The best shape of cluster for the Hubbard model on the kagome strip at n = 1

Spin-½ electrons move on an infinite one-dimensional lattice with sites A, B, C, D and E in each cell. Each cell's bonds, with the far end's cell offset in brackets, are of three types:
  α (spokes): A–B, A–C, A–D, A–E, with t = 1
  β (edges): B–D, C–E, with t = 1.5
  γ (edges): D–B(1), E–C(1), with t = 1.5
Coordination numbers are 4 for A, and 3 for B, C, D and E.

  H = −Σ_bonds t T_ij + Σ_sites U d_i,

with T_ij = Σ_σ (c†_iσ c_jσ + h.c.), n_i = n_i↑ + n_i↓ and d_i = n_i↑ n_i↓. Here U = 6. There is n = 1 electron per site, and e is the ground-state energy per site.

Which of these clusters of six sites gives the highest lower bound on e? Sites are named by position, so B1 is site B of cell 1.
  (a) A0 D0 B1 D1 A2 B2
  (b) A0 B0 D0 E0 A1 B1
  (c) A0 B0 D0 E0 A1 C1
  (d) A0 D0 A1 B1 D1 B2
  (e) A0 B0 D0 E0 B1 D1
  (f) A0 B0 D0 E0 C1 E1
  (g) B0 D0 A1 B1 D1 B2
  (h) A0 B0 D0 A1 B1 D1
  (i) A0 B0 C0 D0 E0 B1

Bounds are rounded outwards (lower ones down, upper ones up). Gaps come from the printed numbers.

Averaging a ground state over the lattice's symmetries keeps its energy and gives equivalent terms equal means. The equivalent sites are B ~ C ~ D ~ E. So if a cluster operator h has the same total coefficient, for each type of term, as one cell of H − μ Σ n_i, then 5e − 5μ = ⟨h⟩, which is at least the lowest level λ of h over all sectors of particle number and Sᶻ. Each bound has its own best μ, and a cluster's means refer to a mixture of the lowest states of h with the right density. A cell has four α bonds, two β bonds and two γ bonds, so with the sites numbered as listed, equal weights are:
cluster | bonds | shape | weight of a bond (α, β, γ) | of a site (A, B)
(a) | α 12 56, β 34, γ 23 46 | path | 2, 2, 1 | 1/2, 1
(b) | α 12 13 14 56, β 23, γ 36 | triangle, three dangling sites | 1, 2, 2 | 1/2, 1
(c) | α 12 13 14 56, β 23, γ 46 | triangle, three dangling sites | 1, 2, 2 | 1/2, 1
(d) | α 12 34 35, β 45, γ 24 56 | triangle, three dangling sites | 4/3, 2, 1 | 1/2, 1
(e) | α 12 13 14, β 23 56, γ 35 | triangle, three dangling sites | 4/3, 1, 2 | 1, 4/5
(f) | α 12 13 14, β 23 56, γ 45 | triangle, three dangling sites | 4/3, 1, 2 | 1, 4/5
(g) | α 34 35, β 12 45, γ 24 56 | triangle, three dangling sites | 2, 1, 1 | 1, 4/5
(h) | α 12 13 45 46, β 23 56, γ 35 | two triangles | 1, 1, 2 | 1/2, 1
(i) | α 12 13 14 15, β 24 35, γ 46 | two triangles, one dangling site | 1, 1, 2 | 1, 4/5

Upper bounds come from trial states. Uncorrelated sites, filled at random so as to minimize just the on-site terms, have energy 0. A Hartree–Fock state in a doubled cell (local spins up to 0.43, hardly any net spin) gives e ≤ −0.7053. Matrix-product states of bond dimension 16, 40 and 100 give e ≤ −0.7948, −0.8349 and −0.8515. A gap is the distance from a lower bound to −0.8515, relative to the energy 0.8515 gained over the uncorrelated sites.

Each bound is at its best μ. N lists the particle numbers in one optimal mixture, with uncertified probabilities.
cluster | equal weights | optimized weights | gap | N | seconds
(a) | −1.8149 | −1.8136 | 113% | 6 | 0.2
(b) | −1.4443 | −1.0993 | 29% | 5 (0.08), 6 (0.85), 7 (0.07) | 0.8
(c) | −1.6473 | −1.5982 | 88% | 6 (0.96), 7 (0.03), 8 (0.01) | 0.5
(d) | −1.2853 | −1.0537 | 24% | 5 (0.062), 6 (0.904), 7 (0.034) | 0.8
(e) | −1.3913 | −1.0770 | 26% | 5 (0.06), 6 (0.88), 7 (0.06) | 0.9
(f) | −1.4079 | −1.2717 | 49% | 6 (0.997), others (0.003) | 0.5
(g) | −1.3088 | −1.0466 | 23% | 5 (0.08), 6 (0.83), 7 (0.09) | 0.6
(h) | −1.2431 | −1.0132 | 19% | 6 (0.99), 7 (0.01) | 0.3
(i) | −1.4137 | −1.0823 | 27% | 6 (0.997), others (0.003) | 0.5

Cluster (h) is best either way. Reweighting helps (b) most, by 0.3450.

The weights of (a), at μ = 3, round to
  h = −4(T_12 + T_56)/2 − 3 T_34 − 3(T_23 + T_46)/2 + 6(d_1 + d_5)/2 + 10.95(d_2 + d_6)/2 + 13.05(d_3 + d_4)/2 − 3(n_1 + n_5)/2 − 5.47(n_2 + n_6)/2 − 6.53(n_3 + n_4)/2.
With 0, 1, 2, … electrons the lowest levels are about 0.00, −6.92, −12.48, −16.62, −19.94, −22.16, −24.068, −22.16, −19.94, −16.62, −12.47, −6.91, 0.00. The proved minimum gives e ≥ [−24.0678 + 3 × 5]/5 ≥ −1.8136.

The weights of (g), at μ = 3.17, round to
  h = −2.16 T_34 − 1.84 T_35 − 0.29 T_12 − 2.71 T_45 − 1.94 T_24 − 1.06 T_56 + 6 d_3 − 0.1 d_1 + 2.98 d_2 + 11.76 d_4 + 8.81 d_5 + 0.55 d_6 − 3.17 n_3 + 0.02 n_1 − 1.14 n_2 − 6.63 n_4 − 5.03 n_5 + 0.1 n_6.
The levels are about 0.00, −10.12, −17.73, −19.70, −20.87, −21.079, −21.082, −21.091, −20.50, −18.52, −14.69, −9.53, −1.70. The proved minimum gives e ≥ [−21.0907 + 3.17 × 5]/5 ≥ −1.0482. A separate certificate, not shown, has less rounded coefficients, and its own minimum over all particle numbers gives −1.0466.

For (h), at μ = 3.48, h is the sum over rows of the coefficient times the average of the operators.
operators | equal share | mean at equal shares (uncertified) | optimized coefficient, rounded
T_ij on α bonds, total −4:
  T_12, T_46 | 1/2 | 1.30 | −1.23
  T_13, T_45 | 1/2 | 0.26 | −2.77
d_i on B, C, D and E, total 24:
  d_2, d_6 | 1/2 | 0.06 | 2.02
  d_3, d_5 | 1/2 | 0.18 | 21.98
n_i on B, C, D and E, total −13.92:
  n_2, n_6 | 1/2 | 0.95 | −2.35
  n_3, n_5 | 1/2 | 1.05 | −11.57
The terms that leave no choice add −3(T_23 + T_56)/2 − 3 T_35 + 6(d_1 + d_4)/2 − 3.48(n_1 + n_4)/2.
The levels are about 0.00, −9.36, −15.96, −18.81, −21.40, −22.04, −22.466, −22.463, −22.15, −20.81, −19.22, −13.48, −4.80. The proved minimum gives e ≥ [−22.4659 + 3.48 × 5]/5 ≥ −1.0132. Equal weights let ⟨T_12⟩ exceed ⟨T_13⟩ by 1.04, and the optimum brings both to about 0.54.

The gap 0.1617 of (h) splits among the terms of H by the difference of their uncertified means:
term | coefficient per site | mean in the bound | in the best trial state | part of the gap
T_ij on α bonds | −0.8 | 0.5397 | 0.5057 | 0.027
T_ij on β bonds | −0.6 | 0.9371 | 0.6267 | 0.186
T_ij on γ bonds | −0.6 | 1.1678 | 1.1744 | −0.004
d_i on A | 1.2 | 0.0691 | 0.0723 | 0.004
d_i on B, C, D and E | 4.8 | 0.1247 | 0.1140 | −0.051

Two shapes can share H, each adding its own λ. Pairing (h) with (a), (b), (c), (d), (e), (f), (g) or (i) gains nothing at this precision.

Result: −1.0132 ≤ e ≤ −0.8515, a gap of 19%. The lower bound comes from cluster (h), as worked above. The best mean-field energy found, −0.7053, is too high by 0.1462 to 0.3079.

With U set to zero, the optimized bounds become (a) −2.9815, (b) −2.2100, (c) −2.6163, (d) −2.1824, (e) −2.2048, (f) −2.3982, (g) −2.1824, (h) −2.0840 and (i) −2.1974, so the lead is unchanged.